11 repelling beads joined by 10 springs into a tree

Classical beads a to k move in three dimensions. Each of the springs ab, bc, bk, cd, de, dj, ef, eg, eh, ei has the energy r²/2, and each of the 55 pairs of beads adds 1/r², r being their distance. Springs can cross. Enclose the lowest energy E₀.

Bounds are rounded outwards (lower ones down, upper ones up), the best c down, and energies in other dimensions up. Unless stated otherwise, gaps come from the printed bounds, and shares of the gap are rounded so that they add up.

For any w > 0, 1/r² ≥ m(w) − wr²/2 with m = √(2w), and equality at w = 2/r⁴. Giving each pair a weight w leaves Σ m(w) plus a quadratic form in the positions, with the matrix Ω = L − L(w), where L is the springs' graph Laplacian and L(w) that of the weights. So Ω ⪰ 0 proves E₀ ≥ Σ m(w).

Equal weights. The degrees are 1, 3, 2, 3, 5, 1, 1, 1, 1, 1, 1, and det(λ − L) = λ(λ − 1)⁴(λ⁶ − 16λ⁵ + 93λ⁴ − 240λ³ + 267λ² − 108λ + 11). Its lowest nonzero root, 0.151, must cover the eigenvalue 11w of L(w), so w = 0.01372 (rounded down) and E₀ ≥ 9.11.

Paths. There are 10, 17, 12, 8, 8 pairs at graph distances D = 1, 2, 3, 4, 5. Try w = c/D⁴. By Cauchy–Schwarz a pair's r² is at most D times the sum of r² along a shortest path, so it loads each spring there by c/D³, shared equally among such paths. The loads, divided by c, are
de: 1 + 6/8 + 9/27 + 6/64 + 8/125 = 2.2411
cd: 1 + 3/8 + 8/27 + 8/64 + 8/125 = 1.8603
bc: 1 + 3/8 + 4/27 + 8/64 + 8/125 = 1.7121
ef eg eh ei: 1 + 4/8 + 2/27 + 1/64 + 2/125 = 1.6057
dj: 1 + 2/8 + 5/27 + 2/64 = 1.4664
ab bk: 1 + 2/8 + 1/27 + 2/64 + 4/125 = 1.3503
Loads up to 1 keep Ω ⪰ 0, so c ≈ 0.4462. The unrounded c gives m ≈ 0.9447, 0.2362, 0.1050, 0.0590, 0.0378 and E₀ ≥ 15.49. Testing Ω directly allows c = 0.5825, for 17.70.

Free weights. E is convex in the Gram matrix of the beads, so its minimum in 10 dimensions is easy to find, and its unrounded distances give the best w, here rounded down.
pairs | D | r | w | m | r in 3D
ab bk | 1 | 1.301 | 0.698 | 1.1815 | 1.30
bc | 1 | 1.410 | 0.506 | 1.0060 | 1.41
cd | 1 | 1.461 | 0.439 | 0.9370 | 1.46
de | 1 | 1.627 | 0.285 | 0.7550 | 1.64
dj | 1 | 1.326 | 0.646 | 1.1367 | 1.33
ef eg eh ei | 1 | 1.396 | 0.526 | 1.0257 | 1.40–1.41
ac ck | 2 | 2.430 | 0.0573 | 0.3385 | 2.43
ak | 2 | 2.068 | 0.109 | 0.4669 | 2.07
bd | 2 | 2.869 | 0.0294 | 0.2425 | 2.87
ce | 2 | 2.914 | 0.0277 | 0.2354 | 2.94
cj | 2 | 2.178 | 0.0889 | 0.4217 | 2.15
df dg dh di | 2 | 2.488 | 0.0522 | 0.3231 | 2.30–2.70
ej | 2 | 2.511 | 0.0503 | 0.3172 | 2.54
fg fh fi gh gi hi | 2 | 2.136 | 0.0961 | 0.4384 | 1.91–2.78
ad dk | 3 | 3.802 | 0.00957 | 0.1383 | 3.81
be | 3 | 4.282 | 0.00594 | 0.1090 | 4.31
bj | 3 | 3.383 | 0.0152 | 0.1744 | 3.35
cf cg ch ci | 3 | 3.627 | 0.0115 | 0.1517 | 3.42–4.14
fj gj hj ij | 3 | 3.225 | 0.0184 | 0.1918 | 3.04–3.83
ae ek | 4 | 5.164 | 0.00281 | 0.0750 | 5.19
aj jk | 4 | 4.241 | 0.00618 | 0.1112 | 4.21
bf bg bh bi | 4 | 4.913 | 0.00343 | 0.0828 | 4.70–5.55
af ag ah ai fk gk hk ik | 5 | 5.754 | 0.00182 | 0.0603 | 5.28–6.43
Ω has the diagonal 0.11, 1.034, 0.778, 1.373, 2.521, 0.097, 0.097, 0.097, 0.097, 0.114, 0.11, and exact elimination finds only the positive pivots 0.110, 0.204, 0.192, 0.185, 0.573, 0.0004, 0.0004, 0.0003, 0.0003, 0.0002. So E₀ ≥ 19.70. Weights of 14 digits (0.01 s) give 19.71, and with the best of 150 descents in 3D,
19.71 ≤ E₀ ≤ 19.88.

Relative to the upper bound, the gap is 54% with equal weights, 22% with paths, 11% with the best c and 0.86% with free weights. The relaxed optimum spans 6 dimensions (numerically), with Σx² = 52.1, 4.32, 2.28, 2.28, 2.28, 2.14 along its principal axes. The trial has Σx² = 53.4, 6.58, 6.00. Of the gap, from unrounded values, 0.1% is the quadratic form Ω, and the tangents lose 99.9%, led by the rows of fg (69.8%), df (10.1%) and fj (9.6%). The best energies found in 1D (31.26) and in 2D (20.40) obey the same bound.